Bound states of a waveguide junction with four leads

· ↑ · A · B · · C ·
· D E F G H I J K L
· M · N O · P · · ·
← Q · ↓ · · R → · ·

The lettered columns are 4, 3, 5, 4, 3, 3, 3, 5 and 5 wide, and the rows, from the top, 5, 5, 5 and 5 high. Each arrow continues its row or column to infinity. With hard walls, bound the eigenvalues λₙ of −∇² below the continuum.

Bounds are rounded outwards (lower ones down, upper ones up). Gaps and binding energies come from the printed numbers.

The leads are 4 and 5 wide, so the continuum's edge is π²/25 = 0.3947842. Cutting off the leads and separating these pieces, with Neumann conditions on all sides that aren't entirely wall, can only lower any level that lies below the edge:

piece | size | hard on | levels/π²
A | 5×5 | left, right, top | too high: (1/5)² + (1/10)² = 1/20
B | 3×5 | left, right, top | too high: (1/3)² + (1/10)² = 109/900
CK | 5×10 | bottom, top | 0 + (1/10)² = 1/100; too high: 0 + (1/5)² = 1/25
DEFGHI | 22×5 | left | (1/44)² + 0 = 1/1936; (3/44)² + 0 = 9/1936; (5/44)² + 0 = 25/1936; (7/44)² + 0 = 49/1936; too high: (1/44)² + (1/5)² = 1961/48400
J | 3×5 | bottom, top | too high: 0 + (1/5)² = 1/25
L | 5×5 | right, bottom, top | too high: (1/10)² + (1/5)² = 1/20
M | 4×5 | left, right | too high: (1/4)² + 0 = 1/16
NO | 9×5 | left, right | (1/9)² + 0 = 1/81; too high: (2/9)² + 0 = 4/81
P | 3×5 | left, right | too high: (1/3)² + 0 = 1/9
Q | 4×5 | right, bottom | (1/8)² + (1/10)² = 41/1600; too high: (1/8)² + (3/10)² = 169/1600
R | 3×5 | left, bottom | (1/6)² + (1/10)² = 17/450; too high: (1/6)² + (3/10)² = 53/450

With eight values below 1/25, at most eight levels lie there. Hard walls around FGNO (9×10, with 181/8100) prove at least one.

Cut each lead off. A hard wall at the cut raises the levels. A Robin wall with the coefficient κ = √(t − ε), where t is that lead's threshold, can only lower any level that lies below the energy ε. With ε at the edge, finite elements (Lehmann–Goerisch from below, Ritz from above) bracket the count:

lead kept, in widths | Robin levels ≥ | hard levels ≤ | count | time
0 | 0.1644, 0.3197, 0.3245, 0.3584, 0.4128 | 0.1788, 0.3202, 0.3547, 0.3867, 0.4635 | 4 | 0.5 s
1/2 | 0.1718, 0.3199, 0.3378, 0.3612, 0.4103 | 0.1730, 0.3201, 0.3458, 0.3698, 0.4297 | 4 | 0.6 s
3/2 | 0.1723, 0.3200, 0.3412, 0.3634, 0.4020 | 0.1725, 0.3201, 0.3421, 0.3648, 0.4198 | 4 | 0.6 s

Putting ε at each level gives the lower bounds below, and trial tails that decay at the rate κ give the upper ones. Binding is the edge minus the upper bound.

n | widest lead's κ | lower | upper | binding/edge | gap/binding
1 | 0.4715 | 0.172402 | 0.172405 | 56.3% | 0.0013%
2 | 0.2733 | 0.320050 | 0.320058 | 18.9% | 0.011%
3 | 0.2304 | 0.341652 | 0.341663 | 13.5% | 0.021%
4 | 0.1752 | 0.364048 | 0.364070 | 7.78% | 0.072%

So exactly four levels lie below the edge. The maps give the trial probabilities in percent (uncertified), with the sign of ψ, or ± where both signs matter.

n = 1, with 1% in the leads:
 ·  ·  2  · <1  ·  · <1  ·
<1  2 38 19  1 <1 <1 <1 <1
<1  · 24 13  · <1  ·  ·  ·
<1  ·  ·  ·  · <1  ·  ·  ·

n = 2, with under 1% in the leads:
  ·   ·  <1   ·  <1   ·   · +12   ·
 <1  <1  −1  +1  +3  +6 +13 +57  +7
 <1   ·  <1  <1   ·  <1   ·   ·   ·
 <1   ·   ·   ·   ·  <1   ·   ·   ·

n = 3, with 6% in the leads:
  ·   ·  +8   ·  <1   ·   ·  <1   ·
 +7 +14 +33  ±2  −1  <1  <1  +1  <1
 <1   · −17 −11   ·  <1   ·   ·   ·
 <1   ·   ·   ·   ·  <1   ·   ·   ·

n = 4, with 7% in the leads:
  ·   ·  <1   ·  +1   ·   ·  −2   ·
 −1  −1  ±2 +21 +25 +13  +1  −7  −2
 <1   · −15  ±2   ·  <1   ·   ·   ·
 <1   ·   ·   ·   ·  <1   ·   ·   ·